Bounds on the pair-binding energy of a nine-site piece of the triangular lattice in the attractive Hubbard model

The sites, with one orbital each, lie on a triangular grid:

   1   2   3
 4   5   6   7
   8       9

The 15 nearest-neighbour bonds are 1–2–3, 4–5–6–7, 1–4, 1–5, 2–5, 2–6, 3–6, 3–7, 4–8, 5–8, 6–9 and 7–9. The Hamiltonian is H = −t Σ hᵢⱼ + U Σ nᵢ↑nᵢ↓, where hᵢⱼ = Σσ (c†ᵢσ cⱼσ + h.c.) hops along a bond. Here t = 1 and U = −2, so energies are in units of t.

E(N) is the lowest energy of this finite lattice model with N electrons and any spin. We bound Δ = E(10) + E(8) − 2E(9).

Bounds are rounded outwards (lower ones down, upper ones up). Differences and percentages come from the printed numbers.

The one-electron levels are −3.6392, −2.3028, −0.7736, 0, 0.3119, 1.1950, 1.3028, 1.9059 and 2, so nine free electrons leave an open shell, with one in the orbital at 0.3119. Site by site, the frontier orbital is (0.39, −0.17, 0.39, 0.42, −0.37, −0.37, 0.42, −0.16, −0.16) at 0.3119.

energy | N = 8 | N = 9 | N = 10 | second difference
free electrons | −13.4312 | −13.1193 | −12.8074 | 0.0000
least interaction energy | −8 | −8 | −10 | −2
best determinant found (upper bounds) | −17.367 | −17.811 | −18.555 | −0.300
Lanczos vector (upper bounds) | −17.790 | −18.208 | −19.092 | −0.466

The Lanczos vectors have spins 0, 1/2 and 0. To prove Δ < 0, a lower bound on E(9) must exceed the mean of its neighbours' upper bounds, −18.441. For each N we minimize ⟨H⟩ over moments for which ⟨A†B⟩ is a positive semidefinite matrix and ⟨A†(Σnᵢ − N)⟩ = 0, averaging over the symmetry (1↔3, 4↔7, 5↔6, 8↔9), and verify the dual solution in interval arithmetic. For N = 9 every multiplet has a member with total Sᶻ = ½, so that is fixed too. Rung 0 draws A and B from 1, cᵢσ, nᵢ, nᵢ↑nᵢ↓, cᵢ↑cᵢ↓ and the spins Sᵢ, and each later rung adds a family, all together with adjoints, spin-rotated images and i ↔ j.

rung | added | most moments | seconds | E(8) ≥ | E(9) ≥ | E(10) ≥ | Δ ≥ | Δ ≤
0 | – | 263 | 0.1 | −21.432 | −21.120 | −22.808 | −7.824 | 5.358
1 | nᵢ↓cᵢ↑ on the 9 sites | 375 | 0.1 | −18.295 | −18.725 | −19.542 | −1.421 | 0.568
2 | c†ⱼ↓cᵢ↑cᵢ↓ on the 15 bonds | 1151 | 1.7 | −18.215 | −18.612 | −19.447 | −1.246 | 0.342
3 | nᵢcⱼ↑ on the 15 bonds | 2375 | 8.7 | −17.958 | −18.371 | −19.244 | −0.786 | −0.140
4 | c†ᵢσ cⱼσ′ and cᵢσ cⱼσ′ on the 15 bonds | 3357 | 16 | −17.946 | −18.363 | −19.239 | −0.769 | −0.156

Rung 3 is the first to prove Δ < 0, so no chemical potential makes N = 9 the ground state. Moving one electron between two separate copies that hold 9 each lowers their total energy by 0.156 to 0.769. The last brackets on the three energies are 0.156, 0.155 and 0.147 wide, which makes that on Δ 0.613 wide, or 132% of the trial states' |Δ|.

Rung 3 gives these bounds when it is told less about the sector. With only the mean number fixed, it admits an equal mixture of 8 and 10 electrons, so no list of operators could prove Δ < 0.

rung 3 with | E(8) ≥ | E(9) ≥ | E(10) ≥ | Δ ≥ | Δ ≤
no condition on Sᶻ | −17.958 | −18.670 | −19.244 | −0.786 | 0.458
only ⟨Σnᵢ⟩ = N | −17.958 | −18.671 | −19.245 | −0.787 | 0.460

These are some of the last rung's uncertified moments, with the symmetry-averaged trial states' in brackets.

moment | N = 8 | N = 9 | N = 10
⟨n₁⟩ | 1.016 (1.055) | 1.183 (1.237) | 1.343 (1.369)
⟨n₂⟩ | 0.891 (0.852) | 0.944 (0.904) | 0.982 (0.970)
⟨n₄⟩ | 0.674 (0.616) | 0.854 (0.796) | 1.010 (1.008)
⟨n₅⟩ | 0.618 (0.592) | 0.716 (0.690) | 0.832 (0.812)
⟨n₈⟩ | 1.247 (1.311) | 1.276 (1.324) | 1.324 (1.326)
Σ⟨nᵢ↑nᵢ↓⟩ | 2.549 (2.464) | 2.914 (2.788) | 3.554 (3.454)

Around other electron numbers, rung 3 gives:

N | E(N) ≥ | E(N) ≤ | Δ ≥ | trial Δ | Δ ≤
5 | −14.297 | −14.239 | – | – | –
6 | −16.030 | −15.926 | 0.815 | 1.050 | 1.258
7 | −16.740 | −16.563 | −0.862 | −0.590 | −0.236
8 | −17.958 | −17.790 | 0.469 | 0.809 | 1.145
9 | −18.371 | −18.208 | −0.786 | −0.466 | −0.140
10 | −19.244 | −19.092 | 0.674 | 1.063 | 1.367
11 | −19.139 | −18.913 | −0.940 | −0.579 | −0.127
12 | −19.522 | −19.313 | 0.248 | 0.701 | 1.119
13 | −19.239 | −19.012 | – | – | –